Casimir inequalities for the spin-(2, ½, ½) Heisenberg strip of corner-sharing triangles with pendant spins

Each cell n ∈ ℤ has spins aₙ, bₙ and cₙ of lengths 2, ½ and ½ (ħ = 1), and

H = Σₙ [2 (aₙ·bₙ + bₙ·aₙ₊₁ + bₙ·cₙ) + aₙ·aₙ₊₁].

Bound the ground-state energy per cell, e, in exact rationals by adding angular momenta.

Bounds and percentage ranges are rounded outwards (lower ends down, upper ends up). The gap and percentages come from the printed bounds.

Averaged over n, let x = ⟨aₙ·bₙ + bₙ·aₙ₊₁⟩/2, y = ⟨aₙ·aₙ₊₁⟩ and z = ⟨bₙ·cₙ⟩, so that e = 4x + y + 2z. A block here is two groups of spins, with one coupling inside each and one between them. The pairs in a group of total length A add up to [A(A + 1) − Σs(s + 1)]/2, and groups of lengths A ≥ B have a scalar product in [−B(A + 1), AB]. A block's lowest level, averaged over its images under the lattice's symmetries, is a linear inequality on the means, and a linear program combines these.

Single bonds give x ≥ −3/2, y ≥ −6 and z ≥ −3/4, so e ≥ −6 − 6 − 3/2 = −27/2 = −13.5.

Blocks of three spins:
- (a₁ + b₁ + a₂)² ≥ 3/4 (spin ½ or more) puts its three pairs' sum at or above (3/4 − 2×6 − 3/4)/2, so 2x + y ≥ −6 (the last optimum had −9).
- With a₁ + a₂ of length 0, 1, 2, 3 or 4, 4 b₁·(a₁ + a₂) + a₁·a₂ is at least −6, −9, −9, −8 or −6, so 8x + y ≥ −9 (was −18).
Then e = (2/3)(2x + y) + (1/3)(8x + y) + 2z ≥ −4 − 3 − 3/2 = −17/2 = −8.5. An optimal point is x = −1/2, y = −5, z = −3/4. Such blocks of four, five or six gain nothing in x, y and z alone.

Bring in the uncoupled p = ⟨aₙ·cₙ + cₙ·aₙ₊₁⟩/2, which must cancel in the end:
- With a₁ + c₁ + a₂ of length ½, 3/2, 5/2, 7/2 or 9/2, 3 b₁·(a₁ + c₁ + a₂) + a₁·c₁ + a₁·a₂ + c₁·a₂ is at least −33/4, −33/4, −29/4, −21/4 or −9/4, so 6x + y + 3z + 2p ≥ −33/4.
- With a₁ + a₂ of length 0, 1, 2, 3 or 4, −2 c₁·(a₁ + a₂) + a₁·a₂ is at least −6, −6, −5, −3 or 0, so y − 4p ≥ −6.
Then e = (2/3)(6x + y + 3z + 2p) + (1/3)(y − 4p) ≥ −11/2 − 2 = −15/2 = −7.5. An optimal point is x = −1/4, y = −5, z = −3/4, p = 1/4.

All two-group blocks of up to six among seven consecutive spins (ordered a₁, b₁, c₁, a₂, …), with 13 unknowns, give e ≥ −7.4014 from 8 inequalities, a separate certificate that is not printed. The uncoupled p was picked with hindsight, by trying subsets of the means in this program's certificate.

From above, take products of blocks in which two groups at full length are coupled to their least total spin. The projection theorem gives the moments, and a bond between blocks has their product. Periods of 1, 2 and 3 cells were searched.
- Single spins, repeated every two cells: point a₁, c₁, b₂ up and b₁, a₂, c₂ down. Then x = (−2×1 + 2×1)/4 = 0, y = −4 and z = −1/4, so e ≤ −9/2 = −4.5.
- Pairs, repeated every two cells: couple b₁ with c₁ to a singlet, so that ⟨b₁·c₁⟩ = −3/4; likewise b₂ with c₂; point a₁ up and a₂ down. Then x = 0, y = −4 and z = −3/4, so e ≤ −11/2 = −5.5.
- Up to five spins, repeated every two cells: couple a₁ + c₁ (spin 5/2) with b₁ to total spin 2, pointing up, so that ⟨a₁·b₁⟩ = −7/5, ⟨b₁·c₁⟩ = −7/20, ⟨aᶻ₁⟩ = 28/15, ⟨cᶻ₁⟩ = 7/15 and ⟨bᶻ₁⟩ = −1/3; likewise a₂ + c₂ with b₂, pointing down. Then x = (−2×7/5 + 2×28/45)/4 = −7/18, y = −784/225 and z = −7/20, so e ≤ −287/50 = −5.74.

Numerically, locally translation-invariant density matrices on 8 spins certify e ≥ −6.996 (1 s for the best cluster tried), and a matrix-product state of bond dimension 32 certifies e ≤ −6.797 (2 s). The gap between the rational bounds −7.4014 (from all two-group blocks) and −287/50 is 1.66, about 24% of |e| ≈ 6.797. By the numerical bounds, the rational lower bound's own error is 24 to 37% of that gap.

The matrix-product state has x = −0.2967, y = −4.3585, z = −0.6261 and p = 0.2344 (uncertified). Its excess over −15/2, which includes its own error, is the sum of each inequality's slack times its multiplier:

inequality | slack | multiplier | product
6x + y + 3z + 2p ≥ −33/4 | 0.7018 | 2/3 | 0.4679
y − 4p ≥ −6 | 0.7039 | 1/3 | 0.2346

These products, from the rounded means, add up to 0.7025.